Free energy of a spin-1/2 Heisenberg cluster on a 2×5 grid with both diagonals

Quantum spins a, b, c, d, e, f, g, h, i, j of size 1/2 have H = ΣJ S·S′ = a·b + a·g + b·f + d·e + d·j + e·i + f·g + i·j + 3 (a·f + b·c + b·g + b·h + c·d + c·g + c·h + c·i + d·h + d·i + e·j + g·h + h·i). With ħ and Boltzmann's constant 1, bound F = −T ln Z at T = 3.

Bounds are rounded outwards (lower ones down, upper ones up), and the gaps between them come from the printed numbers.

There are 2¹⁰ = 1024 states. With X = S(S + 1) = 3/4, the means mₙ of Hⁿ over them are m₁ = 0, m₂ = ΣJ²XX′/3 = (8×(3/4)² + 13×9×(3/4)²)/3 = 375/16 and, with 16 triangles, m₃ = (2/3)ΣΠ(JX) − ΣJ³XX′/6 = (2/3)(8×81/64 + 8×729/64) − (3231/16)/6 = 1083/32. Exact integer traces give the next ones as 362901/256, 1181235/256, 499630059/4096, 4699472841/8192.

Adding angular momenta, b·(a + f) ≥ −1, 3 a·f ≥ −9/4, g·(a + f) ≥ −1, 3 c·(b + d + g + h + i) ≥ −21/4, 3 (b·g + b·h + g·h) ≥ −9/4, e·(d + i) ≥ −1, 3 (d·h + d·i + h·i) ≥ −9/4, j·(d + i) ≥ −1 and 3 e·j ≥ −9/4, so H ≥ −73/4. Parallel spins give the ceiling 47/4.

Z/1024 is the mean over the spectrum of φ(x) = exp(−(1/3)x), whose derivatives alternate in sign. A Gauss, Radau or Lobatto rule replaces the spectrum by a few weighted nodes with the same first K moments. It fixes none, one or both of those two ends as nodes, and the others are the roots of an orthogonal polynomial. By Hermite's remainder it overestimates Z if it has a node at −73/4, and otherwise underestimates it.
K = 2: Radau gives (375/5704) φ(−73/4) + 0.9343 φ(375/292) ≈ 28.83 + 0.61, so F ≥ −30.942.
   Radau gives 0.8549 φ(−375/188) + (375/2584) φ(47/4) ≈ 1.662 + 0.003, so F ≤ −22.323.
K = 3: Lobatto gives 0.023123 φ(−73/4) + 0.86888 φ(−0.97480) + 0.1080 φ(47/4) ≈ 10.139 + 1.202 + 0.002, so F ≥ −28.081.
   Gauss, from the roots of 2000x² − 2888x − 46875, gives 0.57375 φ(−4.1728) + 0.4262 φ(5.617) ≈ 2.3057 + 0.0655, so F ≤ −23.384.
K = 4: Radau, from the roots of x² − 3.3430x − 20.999, gives 0.00653713 φ(−73/4) + 0.65472 φ(−3.2063) + 0.3387 φ(6.549) ≈ 2.8665 + 1.9064 + 0.0382, so F ≥ −25.508.
   Radau, from the roots of 781264x² + 2158176x − 11755713, gives 0.3913 φ(−5.499) + 0.5547 φ(2.736) + 0.05397 φ(47/4) ≈ 2.447 + 0.223 + 0.001, so F ≤ −23.741.
K = 5: Lobatto, from the roots of x² + 1.01913x − 16.7464, gives 0.002339 φ(−73/4) + 0.47638 φ(−4.6334) + 0.4763 φ(3.614) + 0.04497 φ(47/4) ≈ 1.0256 + 2.2321 + 0.1428 + 0.0009, so F ≥ −24.467.
   Gauss, from the roots of x³ − 2.1650x² − 57.357x + 16.899, gives 0.2410 φ(−6.730) + 0.5905 φ(0.2918) + 0.1685 φ(8.603) ≈ 2.271 + 0.536 + 0.010, so F ≤ −23.901.
K = 6: Radau, from the roots of x³ − 4.3992x² − 49.888x + 63.814, gives 0.00082944 φ(−73/4) + 0.318135 φ(−5.89660) + 0.54443 φ(1.1883) + 0.1366 φ(9.108) ≈ 0.36370 + 2.27108 + 0.36637 + 0.00656, so F ≥ −24.098.
   Radau, from the roots of x³ + 3.42558x² − 41.9137x − 67.2232, gives 0.146427 φ(−7.72488) + 0.54809 φ(−1.5004) + 0.2749 φ(5.800) + 0.03055 φ(47/4) ≈ 1.9227 + 0.9038 + 0.0398 + 0.0006, so F ≤ −23.954.

Twenty traces took 0.9 s. Gaps are relative to −T ln 1024 − F, which is 3.18 at the last row's midpoint, and K = 11 is skipped.
K | F ≥ | F ≤ | gap
6 | −24.098 | −23.954 | 4.5%
7 | −24.004 | −23.970 | 1.1%
8 | −23.9813 | −23.9743 | 0.22%
9 | −23.9766 | −23.9752 | 0.044%
10 | −23.97573 | −23.97548 | 0.0079%
12 | −23.9755344 | −23.9755288 | 0.00018%
13 | −23.97553040 | −23.97552968 | 2.3×10⁻⁵%
For the lower bound at K = 6, the bond-by-bond floor −141/4 gives −25.443, and the floor −11.26 from a certified diagonalization gives −24.002.

The susceptibility has χT = tr M²e^(−H/T)/Z, with M = ΣSᶻ. The same rules bound that trace, on the spectrum weighted by M², and it is divided by the opposite bound on Z. The mean of M² over all states is ΣX/3 = 5/2, that of M²H is (2/9)ΣJXX′ = 47/8, and higher powers of H give 2409/32, 63803/128, 3000309/512, 107389727/2048. With K = 12:
T | F ≥ | F ≤ | χT ≥ | χT ≤
12 | −84.111 | −84.110 | 2.066 | 2.067
6 | −43.361 | −43.360 | 1.733 | 1.734
3 | −23.976 | −23.975 | 1.266 | 1.267
3/2 | −15.639 | −15.632 | 0.735 | 0.744
3/4 | −13.93 | −12.73 | 0.07 | 4.15